Counting the vibrational levels of ⁸⁸Sr²⁺–⁴He

Let ρ = r/(2.6 Å) > 0 be the scaled separation in ⁸⁸Sr²⁺–⁴He, and u = 1/ρ. Without rotation, in cm⁻¹,

H = −B d²/dρ² + V, B = 0.6514, V = −1270u⁴ + 2011u⁶ − 7363u⁸ + 9184u¹⁰ − 4110u¹² + 642u¹⁴.

B belongs to the reduced mass 3.828 daltons. V was fitted to counterpoise-corrected CCSD(T) energies in a diffuse triple-zeta basis from 2.1 to 6.3 Å (rms error 0.1% of the depth), so its coefficients are not the true long-range constants. The rounded numbers define H, whose continuum starts at 0.

Bound the number N of negative eigenvalues, and the scattering length of this model. All claims are about this model, not about experiment.

Bounds on the scattering length, and figures marked "at least" or "at most", are rounded outwards (lower ones down, upper ones up).

The substitution ψ(ρ) = ρφ(u) turns ⟨H⟩/B into ∫(φ′² + qφ²)du, where bound states have φ(0) = 0, and

q = V/(Bu⁴) ≈ −1950 + 3087u² − 11300u⁴ + 14100u⁶ − 6309u⁸ + 985.6u¹⁰.

The long tail is now a finite well, since q ≥ 0 beyond u ≈ 1.18665. Bargmann's bound is the integral of u|q| over that well, about 1372.69 − 1530.37 + 5260.08 − 6929.1 + 3493.19 − 640.29 = 1026.2, so N ≤ 1026.

The curve Au⁶ − Cu⁴ is solvable at zero energy, by u·exp(−√(A/B)u²/2) times Laguerre polynomials, and gains a level each time C/√(AB) passes 3, 7, 11, …. It lies under V for A = 1200 and C = 2127, as 857 + 811u² − 7363u⁴ + 9184u⁶ − 4110u⁸ + 642u¹⁰ ≥ 0. Then C/√(AB) = 76.08, so N ≤ 19.

By Sturm's oscillation theorem, N is the number of nodes of the solution of φ″ = qφ that decays into the repulsive wall; it need not vanish at u = 0. Enclose q between staircases and integrate from a point beyond which q ≥ 0. The higher staircase, started with φ = 0, raises H and can only lose nodes. The lower one, started with φ′ = 0, can only gain them. On 4 steps of 0.3, with the phase 0.3√(−q) of each step in units of π:

u | q at most | phase | nodes so far | q at least | phase | nodes so far
1.2 to 0.9 | 130 | – | 0 | −1750 | 3.99 | 4
0.9 to 0.6 | −1740 | 3.98 | 4 | −1870 | 4.13 | 8
0.6 to 0.3 | −1680 | 3.91 | 8 | −1760 | 4.01 | 12
0.3 to 0 | −1750 | 3.99 | 12 | −1950 | 4.22 | 16

These staircases give 12 ≤ N ≤ 16. Once the two counts agree, no level crosses zero between the staircases, and the scattering length −2.6φ′(0)/φ(0) Å lies between theirs. Starting from u = 1.4:

steps | N | scattering length (Å) | time
16 | 14 to 15 | no bound | 50 ms
64 | 15 | [36, 554] | 200 ms
256 | 15 | [89, 182] | 10 ms
1024 | 15 | [117, 136] | 50 ms
4096 | 15 | [124.2, 128.6] | 200 ms
16384 | 15 | [125.8, 127.0] | 900 ms

So ⁸⁸Sr²⁺–⁴He has exactly 15 vibrational levels in this model. Bargmann's integral is 68.4 times that, and the solvable curve has 4 too many. The semiclassical count, the integer part of ∫√(−q)du/π + 1/4 = 15.234, is right. Gribakin and Flambaum's estimate of the length is −114.802 tan 14.7339097π = 127.037 Å, which is too high by at least 0.037 Å. Some other isotopes, with 16384 steps:

pair | B | semiclassical | N | scattering length (Å)
⁸⁶Sr²⁺–³He | 0.8558 | 13.32 | 13 | [61.74, 62.26]
⁸⁷Sr²⁺–³He | 0.8555 | 13.32 | 13 | [60.76, 61.27]
⁸⁸Sr²⁺–³He | 0.8552 | 13.33 | 13 | [59.79, 60.30]

Gaps and ratios use the printed bounds unless stated. Intermediate decimals and uncertified values are each rounded from full precision.